The saturation field of the Hubbard model on the sodalite net

Spin-½ electrons move on an infinite three-dimensional lattice with sites A, B, C, D, E and F in each cell. Each cell's bonds, with the far end's cell offset in brackets, are A–B, A–C, B–D, C–E, D–F, E–F, A–E(1,0,0), B–F(1,0,0), C–B(0,1,0), E–D(0,1,0), D–A(0,0,1), F–C(0,0,1). Each site has four bonds.

  H = −Σ_bonds t T_ij + Σ_sites U d_i,

with T_ij = Σ_σ (c†_iσ c_jσ + h.c.), n_i = n_i↑ + n_i↓ and d_i = n_i↑ n_i↓. Here t = 1 and U = 4. There is n = 1 electron per site. A field adds −ω times the total Sᶻ. What is the least ω = ω_c at which the state with all spins up is a ground state?

Bounds are rounded outwards (lower ones down, upper ones up), and Lanczos's values of Δ up; a tiny safety margin can shift even round values. Percentages come from the printed bounds.

A lower bound on ω_c. The polarized state cannot hop, and is an eigenstate of H with energy 0 per site. If one flipped spin changes H by Δ, a dilute gas of them wins for ω < −Δ. Apply S⁻_A − S⁻_B − S⁻_C + S⁻_D + S⁻_E − S⁻_F, summed over the cells R with phase exp(ik·R) at k = (π, π, π). Lanczos's recursion from this state has the diagonal elements 0, 4, 4, 4, 4 and squared couplings 16, 16, 14, 18. Two vectors give Δ = 2 − √(4 + 16) ≤ −2.4721, and further ones −3.2077, −3.4700 and −3.6283.
A larger basis has every configuration, up to translation, that H reaches in a few steps from a flip within one site. With 90 of them, the lowest Δ is about −2.645 at k = (0, 0, 0), −2.762 at (0, 0, π/2), −2.849 at (0, 0, π), −2.870 at (0, π, π/2), −2.897 at (2π/3, 2π/3, 2π/3), −3.088 at (π, π, π/2) and −3.208 at (π, π, π). At k = (π, π, π) the proved bounds are:
steps | configurations | ω_c is at least
1 | 30 | 2.4721
2 | 90 | 3.2077
3 | 210 | 3.4868
4 | 414 | 3.6409
5 | 726 | 3.7281
The flip can also fall apart. A hole at k = (π, π, π) changes H by at most −4.0000, and a distant down electron at k = (0, 0, 0) by at most 0.0000, so ω_c ≥ 4, which is better.

An upper bound. Spread the terms of one cell of H − ωSᶻ − μ Σ n_i over equivalent places in a cluster operator h. The whole is then a positive sum of symmetric copies of h, so if all spins up is lowest in each, it is an exact ground state. The table has the least ω for which this was proved, with each type of term's total shared equally and with the shares optimized. All sites are equivalent. Sites are named by position, so B100 is site B of cell (1,0,0).
row | sites | bonds | equal weights | optimized | excess over 4 | seconds
(a) | A000 B000 | 1 | 6.247 | 6.247 | 56% | <0.1
(b) | A000 B000 E100 | 2 | 6.308 | 5.657 | 41% | 0.1
(c) | A000 B000 E100 F100 | 4 | 5.372 | 5.372 | 34% | <0.1
(d) | A000 B000 C000 E100 | 3 | 6.882 | 5.334 | 33% | 0.1
(e) | A000 B000 C000 E100 F100 | 5 | 5.822 | 5.154 | 29% | 0.3
(f) | A000 C100 E100 F100 D110 | 4 | 7.540 | 5.124 | 28% | 0.2
(g) | A000 B000 C000 D000 E000 F000 | 6 | 5.114 | 5.114 | 28% | 0.5
(h) | A000 B000 C100 E100 F100 D110 | 6 | 6.393 | 4.996 | 25% | 0.8
(i) | A000 B000 C100 E100 F100 B110 D110 | 8 | 5.694 | 4.905 | 23% | 2
(j) | A000 B000 C000 C100 E100 F100 D110 | 7 | 6.664 | 4.901 | 23% | 2

Row (a), with sites numbered from 1 as listed, has bonds 12. At ω = 6.25 and μ = 0.879, take
  h = −12 T_12 + 24(d_1 + d_2)/2 − 5.274(n_1 + n_2)/2 − 37.5(Sᶻ_1 + Sᶻ_2)/2.
All spins up has −24.024. With Sᶻ lower by ½, 1, 3/2, … the lowest levels exceed that by about 0.01, 0.01, 18.76, 37.50. So ω_c ≤ 6.25. The table's 6.247 has a separate certificate, not shown, with less rounded coefficients.

Row (b) has bonds 12 13. At ω = 5.66 and μ = 1.46, take
  h = −12(T_12 + T_13)/2 + 16.965 d_1 + 7.035(d_2 + d_3)/2 − 7.402 n_1 − 1.358(n_2 + n_3)/2 − 16.978 Sᶻ_1 − 16.982(Sᶻ_2 + Sᶻ_3)/2.
All spins up has −25.74. The levels exceed that by about 0.30, 0.006, 3.86, 7.96, 23.06, 33.96. So ω_c ≤ 5.66. The table's 5.657 has a separate certificate.

Row (f) has bonds 13 23 34 35. At ω = 5.13 and μ = 2, take
  h = −12(T_13 + T_23 + T_34 + T_35)/4 + 8.632(d_1 + d_2 + d_4 + d_5)/4 + 15.368 d_3 − 4.316(n_1 + n_2 + n_4 + n_5)/4 − 7.684 n_3 − 15.402(Sᶻ_1 + Sᶻ_2 + Sᶻ_4 + Sᶻ_5)/4 − 15.378 Sᶻ_3.
All spins up has −27.39. The levels exceed that by about 0.57, 0.008, 2.48, 3.51, 6.04, 7.07, 9.72, 10.67, 24.34, 30.78. So ω_c ≤ 5.13. The table's 5.124 has a separate certificate.

Row (h) has bonds 12 14 25 34 45 46. At ω = 5 and μ = 2, take
  h = −0.587(T_12 + T_25)/2 − 6.078(T_14 + T_45)/2 − 5.335(T_34 + T_46)/2 + 6.016(d_1 + d_5)/2 − 0.518 d_2 + 4.288(d_3 + d_6)/2 + 14.214 d_4 − 3.008(n_1 + n_5)/2 + 0.259 n_2 − 2.144(n_3 + n_6)/2 − 7.107 n_4 − 8.358(Sᶻ_1 + Sᶻ_5)/2 − 0.745 Sᶻ_2 − 6.647(Sᶻ_3 + Sᶻ_6)/2 − 14.25 Sᶻ_4.
All spins up has −27. The levels exceed that by about 0.002, 0.005, 0.22, 0.84, 2.99, 3.98, 6.37, 7.48, 10.22, 11.18, 23.96, 30.00. So ω_c ≤ 5. The table's 4.996 has a separate certificate.

Row (j) is best, and equal weights reach only 5.114. Result: 4 ≤ ω_c ≤ 4.901. So no larger complex can lie more than 0.901 per flip below the best of the trial states. The upper bound comes from row (j), by a separate certificate that is not shown.